Zero-point energy of ⁹Be²⁷Al⁻ from local energies

The ³Σ⁻ state of ⁹Be²⁷Al⁻, not rotating and with electron spin ignored, is modelled in cm⁻¹ on the whole line by

H = −6.388 d²/dx² + V, V = 7890y² + 1500y³ + 400y⁴, y = 1 − e⁻ˣ < 1.

Here x = 1.6(r − 2.321) for a bond length r in Å, and the reduced mass 6.7557 u gives the kinetic coefficient K = 6.388. V was fitted to CCSD(T)/def2-TZVPPD energies from 1.96 to 3.01 Å (rms error 4 cm⁻¹ about its unrounded minimum) and made to keep a single well outside that range; the rounded numbers define H.

Enclose the lowest eigenvalue E₀, and test the spectroscopic formulas for ⁹Be²⁷Al⁻ against it. All claims are about this model, not about experiment.

Bounds, including any figure marked "at least", are rounded outwards (lower ones down, upper ones up). Slacks and percentages come from the printed numbers.

Expanding, V = 7890(x² − 0.8099x³ + 0.3489x⁴ + …). Perturbation theory then gives levels Y₀₀ + ωₑ(v + ½) − ωₑxₑ(v + ½)², with ωₑ = 2√(6.388·7890) = 449.00477, ωₑxₑ = 4.51345 and Dunham's constant Y₀₀ = −0.08087.

A Morse curve D(y − η)² has levels (2v + 1)√(KD)(1 − η) − K(v + ½)². With D = 6513 and η = −0.0043, V minus that curve is about −0.1204 − 56.01y + 1377y² + 1500y³ + 400y⁴, which is at least −0.68 (lowest at y = 0.020). So

E₀ ≥ √(6.388·6513)·1.0043 − 6.388/4 − 0.68 ≥ 202.5.

For A = d/dx + W(y), H = K A†A + U with U = V − KW² + K(1 − y)dW/dy, so E₀ ≥ min U. A linear W repeats the Morse comparison. A term wy² in W would cancel the 1500y³ at w ≈ 3.34, and keeps U bounded below for |w| < √(400/6.388) = 7.91. Take

W = −0.4049 + 35.11y + 3.333y²,
U ≈ 223.235 − 0.07616y − 9.906y² + 4.932y³ + 329y⁴.

U has minima 223.161 at y = −0.127 and 223.160 at y = 0.119, so E₀ ≥ 223.16. That removes 99% of the Morse bound's slack. It is still 0.13 under the best upper bound below, 223.294468. In an uncertified grid solution the discarded K⟨A†A⟩ accounts for 0.00024 cm⁻¹, and the rest is the mean of U above the bound.

From above, take φ = exp(−34.74x − 35.1e⁻ˣ). Integrating by parts, 70.2⟨yⁿ⁺¹⟩ = (0.72 − n)⟨yⁿ⟩ + n⟨yⁿ⁻¹⟩, so ⟨y⟩ = 0.01026, ⟨y²⟩ = 0.01420411, ⟨y³⟩ = 3.32×10⁻⁵ and ⟨y⁴⟩ = 0.0006059. The kinetic energy is 6.388·34.74/2, and

E₀ ≤ ⟨H⟩ ≈ 110.9596 + 112.0704 + 0.0498 + 0.2424, at most 223.323.

The local energy Hφ/φ ≈ 223.39 − 62.78y + 19.92y² + 1500y³ + 400y⁴ has variance σ² = 37.249. Also V ≥ 6570(y + 0.013)² − 7, which puts E₁ above 601.2. Temple's inequality, E₀ ≥ ⟨H⟩ − σ²/(E₁ − ⟨H⟩), then lowers ⟨H⟩ by 37.249/(601.2 − 223.323) ≈ 0.0986, to E₀ ≥ 223.223.

Now multiply φ by a polynomial F(y). Any positive ψ gives Barta's bound E₀ ≥ min Hψ/ψ, which is the factorization with W = −ψ′/ψ; a linear program chooses F for it. Temple's bound uses the F of lowest energy (Ritz's). Each slack is the distance below 223.294468, relative to the anharmonic shift |E₀ − ωₑ/2| = 1.21.

degree ≤ | Barta | slack | Temple | slack | Ritz (upper) | time
0 | −7786.5 | 662000% | 223.223 | 5.9% | 223.323 | 400 ms
2 | −2424.4 | 219000% | 223.226 | 5.7% | 223.322 | 500 ms
4 | 119.1 | 8610% | 223.29400 | 0.039% | 223.294553 | 500 ms
6 | 223.208 | 7.1% | 223.294465 | 0.00025% | 223.294469 | 600 ms
8 | 223.2912 | 0.27% | 223.294467 | 8.3×10⁻⁵% | 223.294468 | 1.4 s

Barta's certificate for degree ≤ 6 is F = 1 + 0.04568y + 0.0195y² − 1.106y³ − 1.048y⁴ − 0.41y⁵ + 1.5y⁶. Its local energy dips to 1657 at y = −2.514, 223.2195 at y = −0.265, 223.2094 at y = −0.041 and 223.2088 at y = 0.158, while φ has an rms width of 0.12 in y. Sturm's theorem shows that neither F nor (H − 223.208)(Fφ)/φ has a root with y ≤ 1.

Barta's bound passes Temple's for φ alone at degree 8. For ⁹Be²⁷Al⁻ the best enclosure is 223.294467 ≤ E₀ ≤ 223.294468 cm⁻¹. Hence ωₑ/2 = 224.50 is too high by at least 1.2, ωₑ/2 − ωₑxₑ/4 = 223.3740 is too high by at least 0.079 and ωₑ/2 − ωₑxₑ/4 + Y₀₀ = 223.29315 is too low by at least 0.0013.

Gaps and ratios use the printed bounds unless stated. Intermediate decimals and uncertified values are each rounded from full precision. The final lower bound is the table's at degree 8, and the worked certificates are lower rungs.